Three-spin clusters in a Heisenberg magnet on a tree of eight sites

Site i has spin sᵢ and spin vector Sᵢ (ħ = 1). Enclose the lowest eigenvalue E₀ of
  (a) H = 4S₁·S₂ + S₂·S₃ + S₃·S₄ + 2S₄·S₅ + S₄·S₆ + S₆·S₇ + 4S₇·S₈, with all spins 1/2
  (b) H = 2S₁·S₂ + 2S₂·S₃ + S₃·S₄ + 2S₄·S₅ + S₄·S₆ + 2S₆·S₇ + 2S₇·S₈, with all spins 1/2
  (c) H = 3S₁·S₂ + S₂·S₃ + 2S₃·S₄ + 3S₄·S₅ + 3S₄·S₆ + 2S₆·S₇ + 3S₇·S₈, with all spins 1/2
  (d) H = 3S₁·S₂ + 3S₂·S₃ + 3S₃·S₄ + 4S₄·S₅ + 3S₄·S₆ + 2S₆·S₇ + 4S₇·S₈, with all spins 1/2

Bounds are rounded outwards (lower ones down, upper ones up). Percentages come from the rounded numbers as printed.

(a) Giving each term its own lowest eigenvalue, E₀ ≥ −21/2. On the doublets of three spins ½, the swaps 2Sᵢ·Sⱼ + ½ act as reflections in mirrors 60° apart. So a cluster with couplings u, v, w has the levels −(u + v + w)/4 ± R/2, with R² = u² + v² + w² − uv − uw − vw, and a quartet at (u + v + w)/4. Split H into these parts:
  4S₁·S₂ + S₂·S₃ has R² = 16 + 1 − 4 = 13, minimum −5/4 − √13/2
  S₃·S₄ + S₄·S₅ has R² = 1 + 1 − 1 = 1, minimum −1
  S₄·S₅ + S₄·S₆ has R² = 1, minimum −1
  S₆·S₇ + 4S₇·S₈ has R² = 1 + 16 − 4 = 13, minimum −5/4 − √13/2
The shared terms add up: 1 + 1 = 2 for S₄·S₅. So E₀ ≥ −9/2 − √13 ≥ −8.1056.

For an upper bound, take the state with
  S₃ + S₅ + S₆ (spin 3/2) and S₄ coupled to spin 1 up, with scalar product −5/4 and ⟨S₃ᶻ⟩ = ⟨S₅ᶻ⟩ = ⟨S₆ᶻ⟩ = 5/12, ⟨S₄ᶻ⟩ = −1/4
  the singlets S₁·S₂ = S₇·S₈ = −3/4
In a group of sites at its largest spin p, Sᵢ acts as sᵢ/p times the group's spin, and an inner bond gives sᵢsⱼ. The moments follow from a rule: if spins p and q are coupled to total spin S with Sᶻ = S, the first has the mean z component [S(S+1) + p(p+1) − q(q+1)]/(2S + 2). A bond between separate factors of the state gives ⟨Sᵢᶻ⟩⟨Sⱼᶻ⟩. This gives ⟨H⟩ = 4·(−3/4) − 5/12 + 2·(−5/12) − 5/12 + 4·(−3/4) = −23/3 ≤ −7.6666.

Hence −8.1056 ≤ E₀ ≤ −7.6666, a gap of 5.7% of the trial energy's depth below the spectrum's mean (at 0). Numerically (uncertified) E₀ ≈ −7.8789, so the lower bound has 52% of the slack.

(b) Term by term, E₀ ≥ −9. Split H into these parts:
  2S₁·S₂ + 2S₂·S₃ has R² = 4 + 4 − 4 = 4, minimum −2
  S₃·S₄ + S₄·S₅ has R² = 1, minimum −1
  S₄·S₅ + S₄·S₆ has R² = 1, minimum −1
  2S₆·S₇ + 2S₇·S₈ has R² = 4, minimum −2
Here 1 + 1 = 2 for S₄·S₅. So E₀ ≥ −6.

For an upper bound, take the state with
  S₁ + S₃ (spin 1) and S₂ coupled to spin 1/2 up, with scalar product −1 and ⟨S₁ᶻ⟩ = ⟨S₃ᶻ⟩ = 1/3, ⟨S₂ᶻ⟩ = −1/6
  S₆ + S₈ (spin 1) and S₇ coupled to spin 1/2 up, with scalar product −1 and ⟨S₆ᶻ⟩ = ⟨S₈ᶻ⟩ = 1/3, ⟨S₇ᶻ⟩ = −1/6
  the singlet S₄·S₅ = −3/4
This gives ⟨H⟩ = 2·(−1/2) + 2·(−1/2) + 2·(−3/4) + 2·(−1/2) + 2·(−1/2) = −11/2 = −5.5.

Hence −6 ≤ E₀ ≤ −5.5, a gap of 9.1% of the trial energy's depth below the spectrum's mean (at 0). Numerically E₀ ≈ −5.6844, so the lower bound has 63% of the slack.

(c) Term by term, E₀ ≥ −51/4. Split H into these parts:
  3S₁·S₂ + S₂·S₃ has R² = 9 + 1 − 3 = 7, minimum −1 − √7/2
  S₃·S₄ + S₄·S₅ has R² = 1, minimum −1
  S₃·S₄ + S₄·S₆ has R² = 1, minimum −1
  2S₄·S₅ + 2S₄·S₆ has R² = 4, minimum −2
  2S₆·S₇ + 3S₇·S₈ has R² = 4 + 9 − 6 = 7, minimum −5/4 − √7/2
Here 1 + 1 = 2 for S₃·S₄; 1 + 2 = 3 for S₄·S₅, S₄·S₆. So E₀ ≥ −25/4 − √7 ≥ −8.8958.

For an upper bound, take the state with
  S₃ + S₅ + S₆ (spin 3/2) and S₄ coupled to spin 1 up, with scalar product −5/4 and ⟨S₃ᶻ⟩ = ⟨S₅ᶻ⟩ = ⟨S₆ᶻ⟩ = 5/12, ⟨S₄ᶻ⟩ = −1/4
  the singlets S₁·S₂ = S₇·S₈ = −3/4
This gives ⟨H⟩ = 3·(−3/4) + 2·(−5/12) + 3·(−5/12) + 3·(−5/12) + 3·(−3/4) = −47/6 ≤ −7.8333.

Hence −8.8958 ≤ E₀ ≤ −7.8333, a gap of 14% of the trial energy's depth below the spectrum's mean (at 0). Numerically E₀ ≈ −8.1724, so the lower bound has 68% of the slack.

(d) Term by term, E₀ ≥ −33/2. Split H into these parts:
  3S₁·S₂ + 3S₂·S₃ has R² = 9 + 9 − 9 = 9, minimum −3
  2S₃·S₄ + 2S₄·S₅ has R² = 4, minimum −2
  S₃·S₄ + S₄·S₆ has R² = 1, minimum −1
  2S₄·S₅ + 2S₄·S₆ has R² = 4, minimum −2
  2S₆·S₇ + 4S₇·S₈ has R² = 4 + 16 − 8 = 12, minimum −3/2 − √3
Here 2 + 1 = 3 for S₃·S₄; 2 + 2 = 4 for S₄·S₅; 1 + 2 = 3 for S₄·S₆. So E₀ ≥ −19/2 − √3 ≥ −11.2321.

For an upper bound, take the state with
  S₁ + S₃ (spin 1) and S₂ coupled to spin 1/2 up, with scalar product −1 and ⟨S₁ᶻ⟩ = ⟨S₃ᶻ⟩ = 1/3, ⟨S₂ᶻ⟩ = −1/6
  S₅ + S₆ (spin 1) and S₄ coupled to spin 1/2 up, with scalar product −1 and ⟨S₄ᶻ⟩ = −1/6, ⟨S₅ᶻ⟩ = ⟨S₆ᶻ⟩ = 1/3
  the singlet S₇·S₈ = −3/4
This gives ⟨H⟩ = 3·(−1/2) + 3·(−1/2) + 3·(1/3)·(−1/6) + 4·(−1/2) + 3·(−1/2) + 4·(−3/4) = −29/3 ≤ −9.6666.

Hence −11.2321 ≤ E₀ ≤ −9.6666, a gap of 16% of the trial energy's depth below the spectrum's mean (at 0). Numerically E₀ ≈ −10.2355, so the lower bound has 64% of the slack.